Bound states of a network with nine attractive vertices and one lead

The wires are AB, CD, CE, DG, EF, FH, HI, HK, JL of length 1; AI, BC, FG, GK, HJ of length 2. A half-infinite lead starts at B. A continuous ψ has the energy ∫ψ′² + Σαψ(vertex)², with α = −2 at A, B, D, F, H, I, J and K; α = −1 at E; α = 0 at C, G and L. Count the levels λ = −κ² below the continuum, and bound them.

Bounds on λ and κ are rounded outwards (lower ones down, upper ones up), and for the supersolution κ coth κℓ is rounded down and κ/sinh κℓ up. Percentages and factors come from the printed bounds, and are rounded up.

For given vertex values, named after the vertices, the least energy is approached with ψ linear on the wires and nearly constant on the leads:

−A²/2 − B²/2 + 5C²/2 + E² + F²/2 + 2G² + 3H²/2 − I²/2 − J²/2 − K²/2 + L² − 2AB − AI − BC − 2CD − 2CE − 2DG − 2EF − FG − 2FH − GK − 2HI − HJ − 2HK − 2JL
= (L − J)² − (3/2)(J + H/3)² − (1/2)(A + 2B + I)² + (3/2)(B − C/3 + 2I/3)² + (E − C − F)² − (2/3)(I − C/2 + 3H/2)² − (1/2)(K + G + 2H)² + (3/2)(C − 2D/3 − 2F/3 − H/3)² − (2/3)(D + F + 3G/2 + H/2)² − (1/2)(F − G + 2H)² + (9/2)(G + H/9)² + (64/9)H².

With six negative squares, there are exactly six negative levels.

Cutting every wire at its midpoint lowers all levels, and forcing ψ = 0 at a vertex's neighbours raises the lowest. Either way, each attractive vertex is left at the centre of a star, whose κ solves one equation.

vertex | cut star | pinned star
A, I, J, K | κ[tanh(κ/2) + tanh(κ)] = 2, κ ≤ 1.362 | κ[coth(κ) + coth(2κ)] = 2, κ ≥ 0.742
B | κ[1 + tanh(κ/2) + tanh(κ)] = 2, κ ≤ 0.926 | κ[1 + coth(κ) + coth(2κ)] = 2, κ ≥ 0.368
D | κ[2 tanh(κ/2)] = 2, κ ≤ 1.544 | unbound: Σ1/ℓ = 2 ≥ 2
E | κ[2 tanh(κ/2)] = 1, κ ≤ 1.044 | unbound: Σ1/ℓ = 2 ≥ 1
F | κ[2 tanh(κ/2) + tanh(κ)] = 2, κ ≤ 1.107 | unbound: Σ1/ℓ = 5/2 ≥ 2
H | κ[3 tanh(κ/2) + tanh(κ)] = 2, κ ≤ 0.961 | unbound: Σ1/ℓ = 7/2 ≥ 2

So −2.39 ≤ λ₁ ≤ −0.550.

For given vertex values, the least energy plus κ²∫ψ² is a quadratic form. Its matrix Q has the diagonal α + κ×(leads) + Σκ coth κℓ and the off-diagonals −κ/sinh κℓ. At κ = 1.18, (κ coth κℓ, κ/sinh κℓ) is (1.426, 0.801) for ℓ = 1; (1.201, 0.225) for ℓ = 2. Rounded down and applied to (45, 21, 5, 10, 9, 14, 5, 25, 50, 32, 34, 18), Q gives

A: 0.627×45 − 0.801×21 − 0.225×50 = 0.144
B: 1.807×21 − 0.801×45 − 0.225×5 = 0.777
C: 4.053×5 − 0.225×21 − 0.801×(10 + 9) = 0.321
D: 0.852×10 − 0.801×(5 + 5) = 0.51
E: 1.852×9 − 0.801×(5 + 14) = 1.449
F: 2.053×14 − 0.801×(9 + 25) − 0.225×5 = 0.383
G: 3.828×5 − 0.801×10 − 0.225×(14 + 34) = 0.33
H: 3.479×25 − 0.801×(14 + 50 + 34) − 0.225×32 = 1.277
I: 0.627×50 − 0.225×45 − 0.801×25 = 1.2
J: 0.627×32 − 0.225×25 − 0.801×18 = 0.021
K: 0.627×34 − 0.225×5 − 0.801×25 = 0.168
L: 1.426×18 − 0.801×32 = 0.036

Such a positive vector with no negative row (a supersolution) makes Q positive semidefinite, so λ₁ ≥ −1.3924. In general Q has one negative pivot for each level below −κ². Take the pivots from A to L.

At κ = 1.173 they are 0.616, 0.743, 3.97, 0.680, 1.64, 1.64, 2.78, 3.06, 0.198, 0.581, 0.112, 0.039, and at 1.172 the negative one is L's −0.0063, so −1.3760 ≤ λ₁ ≤ −1.3735.
At κ = 1.103 they are 0.506, 0.272, 3.66, 0.567, 1.51, 1.43, 2.29, 2.76, −0.544, 0.495, 0.365, 0.00020, and at 1.102 the negative ones are I's −0.58 and L's −0.0087, so −1.2167 ≤ λ₂ ≤ −1.2144.
At κ = 1.024 they are 0.386, −0.438, 3.88, 0.471, 1.40, 1.20, 1.67, 2.38, 0.665, 0.345, −0.145, 0.00062, and at 1.023 the negative ones are B's −0.45, K's −0.15 and L's −0.028, so −1.0486 ≤ λ₃ ≤ −1.0465.
At κ = 0.911 they are 0.222, −2.30, 3.52, 0.308, 1.16, 0.824, −0.338, 3.78, 0.080, 0.067, −1.42, 0.290, and at 0.91 the negative ones are B's −2.3, G's −0.37, K's −2.2 and L's −0.14, so −0.8300 ≤ λ₄ ≤ −0.8281.
At κ = 0.701 they are −0.050, 17.7, 3.10, 0.043, −0.713, 2.30, 8.81, 0.934, −0.920, −0.042, 0.014, 2.72, and at 0.7 the negative ones are A's −0.051, E's −0.77, I's −0.93, J's −0.044 and L's −1.7, so −0.4915 ≤ λ₅ ≤ −0.4900.
At κ = 0.518 they are −0.245, 4.01, 2.80, −0.151, 1.56, 0.255, 2.88, −5.21, −0.024, 0.040, −1.81, 0.364, and at 0.517 the negative ones are A's −0.25, D's −0.15, H's −5.3, I's −0.030, J's −0.023 and L's −1.8, so −0.2684 ≤ λ₆ ≤ −0.2672.

Against those upper bounds, κ² of the deepest cut stars overstates the binding energies by at most 74%, 53%, 78%, a factor of 2.3, a factor of 3.8 and a factor of 4.6, and the supersolution, with κ set just above the numerical ground state's, overstates the first by at most 1.4%.

With R the inverse of the zero-energy form's matrix, changing one α by −1/Rᵥᵥ makes that form singular, and a level passes through zero.

vertex | α | Rᵥᵥ | the count becomes
A | −2 | 115/192 | 7 for α < −422/115 ≈ −3.67
B | −2 | 9/64 | 7 for α < −82/9 ≈ −9.11
C | 0 | 43/192 | 7 for α < −192/43 ≈ −4.47
D | −2 | −5/3 | 5 for α ≥ −7/5
E | −1 | −7/16 | 5 for α ≥ 9/7 ≈ 1.29
F | −2 | −221/192 | 5 for α ≥ −250/221 ≈ −1.13
G | 0 | 43/192 | 7 for α < −192/43 ≈ −4.47
H | −2 | 9/64 | 7 for α < −82/9 ≈ −9.11
I | −2 | −221/192 | 5 for α ≥ −250/221 ≈ −1.13
J | −2 | −125/192 | 5 for α ≥ −58/125 ≈ −0.464
K | −2 | −245/192 | 5 for α ≥ −298/245 ≈ −1.22
L | 0 | 67/192 | 7 for α < −192/67 ≈ −2.87